Charge transfer with three strictly correlated electrons on 7 sites of a square lattice

A finite lattice model has three electrons, at most one per site. The sites are A (0,0), B (1,0), C (2,0), D (1,1), E (2,1), F (1,2), G (2,2):

  A B C
    D E
    F G

The screened pair energy 120 exp(−r/3)/r is rounded to w = 86, 53, 31, 25, 17 at squared distances r² = 1, 2, 4, 5, 8. For 0 ≤ x ≤ 0.75 the mean occupations are ρ = A x, B 0.75 − x, C 0.4, D 0.65, E 0.8 − x, F 0.35, G 0.05 + x. A plan is a mixture of configurations (lists of occupied sites) with these means, and V(x) is the least mean repulsion of any plan.

The pair energies are
   B  C  D  E  F  G
A 86 31 53 25 25 17
B    86 86 53 31 25
C       53 86 25 31
D          86 86 53
E             53 86
F                86

Lower bounds. For a potential u on the sites, let c be the least of repulsion minus summed u over the 35 configurations. Averaging over a plan gives V(x) ≥ c + Σ u_i ρ_i(x), a line of slope u_A + u_G − u_B − u_E. Each u below is optimal at the stated x, and a configuration that attains c is in brackets.
1. At x = 0, u = (0, 88, 88, 88, 88, 0, 0) has c = 137 − 176 = −39 (ACD) and Σuρ = 228.8 − 176x, so V ≥ 189.8 − 176x.
2. At x = 0.75, u = (0, 14, 14, 58, 36, 63, 61) has c = 81 − 77 = 4 (ACF) and Σuρ = 107.7 + 11x, so V ≥ 111.7 + 11x.
3. Lines 1 and 2 cross at x ≈ 0.42, where u = (3, 37, 17, 61, 44, 0, 3) has c = 137 − 81 = 56 (ACD) and Σuρ = 109.55 − 75x, so V ≥ 165.55 − 75x.
4. Lines 1 and 3 cross at x ≈ 0.24, where u = (27, 88, 61, 88, 88, 0, 27) has c = 164 − 203 = −39 (ABE) and Σuρ = 219.35 − 122x, so V ≥ 180.35 − 122x.
5. Lines 2 and 3 cross at x ≈ 0.63, where u = (0, 34, 14, 58, 36, 43, 41) has c = 81 − 57 = 24 (ACF) and Σuρ = 114.7 − 29x, so V ≥ 138.7 − 29x.
6. Lines 1 and 4 cross at x ≈ 0.18, where u = (5, 66, 66, 88, 93, 0, 5) has c = 137 − 159 = −22 (ACD) and Σuρ = 207.75 − 149x, so V ≥ 185.75 − 149x.
7. Lines 3 and 4 cross at x ≈ 0.31, where u = (10, 51, 24, 68, 51, 0, 10) has c = 137 − 102 = 35 (ACD) and Σuρ = 133.35 − 82x, so V ≥ 168.35 − 82x.
8. Lines 3 and 5 cross at x ≈ 0.58, where u = (0, 34, 14, 58, 36, 2, 0) has c = 137 − 72 = 65 (ACD) and Σuρ = 98.3 − 70x, so V ≥ 163.3 − 70x.

Upper bounds. At both ends, and wherever the highest line changes, a plan attains it:
x = 0: 0.35 BEF + 0.25 BDE + 0.2 CDE + 0.15 BCD + 0.05 CDG costs 0.35·137 + 0.25·225 + 0.2·225 + 0.15·225 + 0.05·137 = 189.8.
Lines 1 and 6, x = 4.05/27 = 0.15: 0.35 BEF + 0.25 BDE + 0.2 CDG + 0.15 ACD + 0.05 CDE costs 0.35·137 + 0.25·225 + 0.2·137 + 0.15·137 + 0.05·225 = 163.4.
Lines 6 and 4, x = 5.4/27 = 0.2: 0.35 BEF + 0.25 CDG + 0.2 BDE + 0.15 ACD + 0.05 ADE costs 0.35·137 + 0.25·137 + 0.2·225 + 0.15·137 + 0.05·164 = 155.95.
Lines 4 and 7, x = 12/40 = 0.3: 0.35 BEF + 0.25 CDG + 0.15 ACD + 0.15 ADE + 0.1 BDG costs 0.35·137 + 0.25·137 + 0.15·137 + 0.15·164 + 0.1·164 = 143.75.
Lines 7 and 3, x = 2.8/7 = 0.4: 0.35 BEF + 0.25 CDG + 0.2 ADG + 0.15 ACD + 0.05 ADE costs 0.35·137 + 0.25·137 + 0.2·123 + 0.15·137 + 0.05·164 = 135.55.
Lines 3 and 8, x = 2.25/5 = 0.45: 0.3 BEF + 0.25 ADG + 0.25 CDG + 0.15 ACD + 0.05 AEF costs 0.3·137 + 0.25·123 + 0.25·137 + 0.15·137 + 0.05·103 = 131.8.
Lines 8 and 5, x = 24.6/41 = 0.6: 0.4 ADG + 0.25 CDG + 0.15 ACF + 0.15 BEF + 0.05 AEF costs 0.4·123 + 0.25·137 + 0.15·81 + 0.15·137 + 0.05·103 = 121.3.
Lines 5 and 2, x = 27/40 = 0.675: 0.4 ADG + 0.25 CDG + 0.15 ACF + 0.125 AEF + 0.075 BFG costs 0.4·123 + 0.25·137 + 0.15·81 + 0.125·103 + 0.075·142 = 119.125.
x = 0.75: 0.4 ADG + 0.25 CDG + 0.15 ACF + 0.15 AFG + 0.05 AEF costs 0.4·123 + 0.25·137 + 0.15·81 + 0.15·128 + 0.05·103 = 119.95.
Mixing neighbouring plans attains it in between, so V is exact throughout. Its greatest sag below its end-to-end chord is 18.11, and relative to that the largest gap was 99.02% with 2 lines, 19% with 3, 11% with 4 and 3.7% with 5 to 7.

At a kink two potentials are optimal, so their difference stops a combination of counts n from fluctuating:
x | slope | in every optimal plan
0.15 | −176 → −149 | 27n(BC) + 5n(DF) = 32
0.2 | −149 → −122 | 27n(CE) + 22n(DF) = 49
0.3 | −122 → −82 | 37n(F) + 20n(AG) + 17n(D) = 37, and also n(AFG) = 1
0.4 | −82 → −75 | n(F) − n(B) = 0
0.45 | −75 → −70 | n(F) − n(E) = 0
0.6 | −70 → −29 | n(FG) = 1
0.675 | −29 → 11 | n(FG) − n(B) = 1
For any bias b between −70 and −29, V(x) − bx is least at x = 0.6.